A local energy with a node for a linear rotor in an axial field

(a) A linear rotor has H = L² + V with V = −cos²θ, in units of its rotational constant. E₀ < E₁ < … are its levels with L_z = 1. Bound the excited level E₁.
(b) As in (a), with V = −4 cos²θ.

Bounds are rounded outwards (lower ones down, upper ones up). Gaps and percentages come from the rounded numbers as printed.

(a) Writing ψ = f(θ) sin θ e^(iϕ) turns H into −∇² + V on f, where ∇²f = f″ + 3f′ cot θ, with weight sin³θ, and V gains the constant 2. With c = cos θ ∈ [−1, 1] and the constant 2 included, V = 2 − c².

Let ξ = P exp(−∫W dθ) have one node in 0 < θ < π. States that vanish at ξ's node form a subspace of codimension one, on which Barta's argument works on each side, so E₁ ≥ inf U with U = Hξ/ξ = V + div W − W² + (2WP′ − ∇²P)/P and div W = W′ + 3W cot θ. W is chosen to cancel the pole, and primes mean d/dθ.

Take P = c and W = 0. Then
  2WP′ − ∇²P = 4c
  V + div W − W² = 2 − c²
  U = 6 − c²
  U − 5 = 1 − c² ≥ 0
so E₁ ≥ 5.

Upper bound. The eigenvalues of H on any two-dimensional subspace, its Ritz values, lie above E₀ and E₁ in turn. Take φ = 1 and the orthogonal χ = c. Matrix elements are taken as (g, Hh) = ∫(g′h′ + Vgh). Averaging over the normalized measure, ⟨cⁿ⁺²⟩/⟨cⁿ⟩ = (n + 1)/(n + 5) and odd moments vanish, so ⟨c²⟩ = 1/5 and ⟨c⁴⟩ = 3/35. Then
  (φ, Hφ) = ⟨−c² + 2⟩ = −1/5 + 2 = 9/5
  (φ, Hχ) = ⟨−c³ + 2c⟩ = 0
  (χ, Hχ) = ⟨−c⁴ + c² + 1⟩ = −3/35 + 1/5 + 1 = 39/35
  ‖χ‖² = ⟨c²⟩ = 1/5
The Ritz values solve (E − 9/5)(E − 39/7) = 0, so E₀ ≤ 9/5 = 1.8 and E₁ ≤ 39/7 < 5.5715.

So 5.0000 ≤ E₁ ≤ 5.5715, a gap of 15% of the spacing E₁ − E₀ (3.77). Numerically (uncertified) E₁ ≈ 5.56753. On the same scale the lower bound misses it by 15%, and the upper by 0.11%.

(b) With c = cos θ ∈ [−1, 1] and the constant 2 included, V = 2 − 4c².

Take P = c and W = 0. Then
  2WP′ − ∇²P = 4c
  V + div W − W² = 2 − 4c²
  U = 6 − 4c²
  U − 2 = 4 − 4c² = 4(1 − c²) ≥ 0
so E₁ ≥ 2.

Take P = c and W = (7c/12) sin θ. Then
  2WP′ − ∇²P = 7c³/6 + 17c/6 = (7c²/6 + 17/6)c
  V + div W − W² = 49c⁴/144 − 205c²/144 + 17/12
  U = 49c⁴/144 − 37c²/144 + 17/4
  U − 21/5 = 49c⁴/144 − 37c²/144 + 1/20 = (49/144)(c² − 37/98)² + 211/141120 ≥ 0
so E₁ ≥ 21/5 = 4.2.

Upper bound. Take φ = 1 and the orthogonal χ = c. Averaging over the normalized measure, ⟨cⁿ⁺²⟩/⟨cⁿ⟩ = (n + 1)/(n + 5) and odd moments vanish, so ⟨c²⟩ = 1/5 and ⟨c⁴⟩ = 3/35. Then
  (φ, Hφ) = ⟨−4c² + 2⟩ = −4/5 + 2 = 6/5
  (φ, Hχ) = ⟨−4c³ + 2c⟩ = 0
  (χ, Hχ) = ⟨−4c⁴ + c² + 1⟩ = −12/35 + 1/5 + 1 = 6/7
  ‖χ‖² = ⟨c²⟩ = 1/5
The Ritz values solve (E − 6/5)(E − 30/7) = 0, so E₀ ≤ 6/5 = 1.2 and E₁ ≤ 30/7 < 4.286.

So 4.200 ≤ E₁ ≤ 4.286, a gap of 2.8% of the spacing E₁ − E₀ (3.10). Numerically (uncertified) E₁ ≈ 4.2227. On the same scale the lower bounds 2.000 and 4.200 miss it by 72% and 0.73%, and the upper by 2.0%.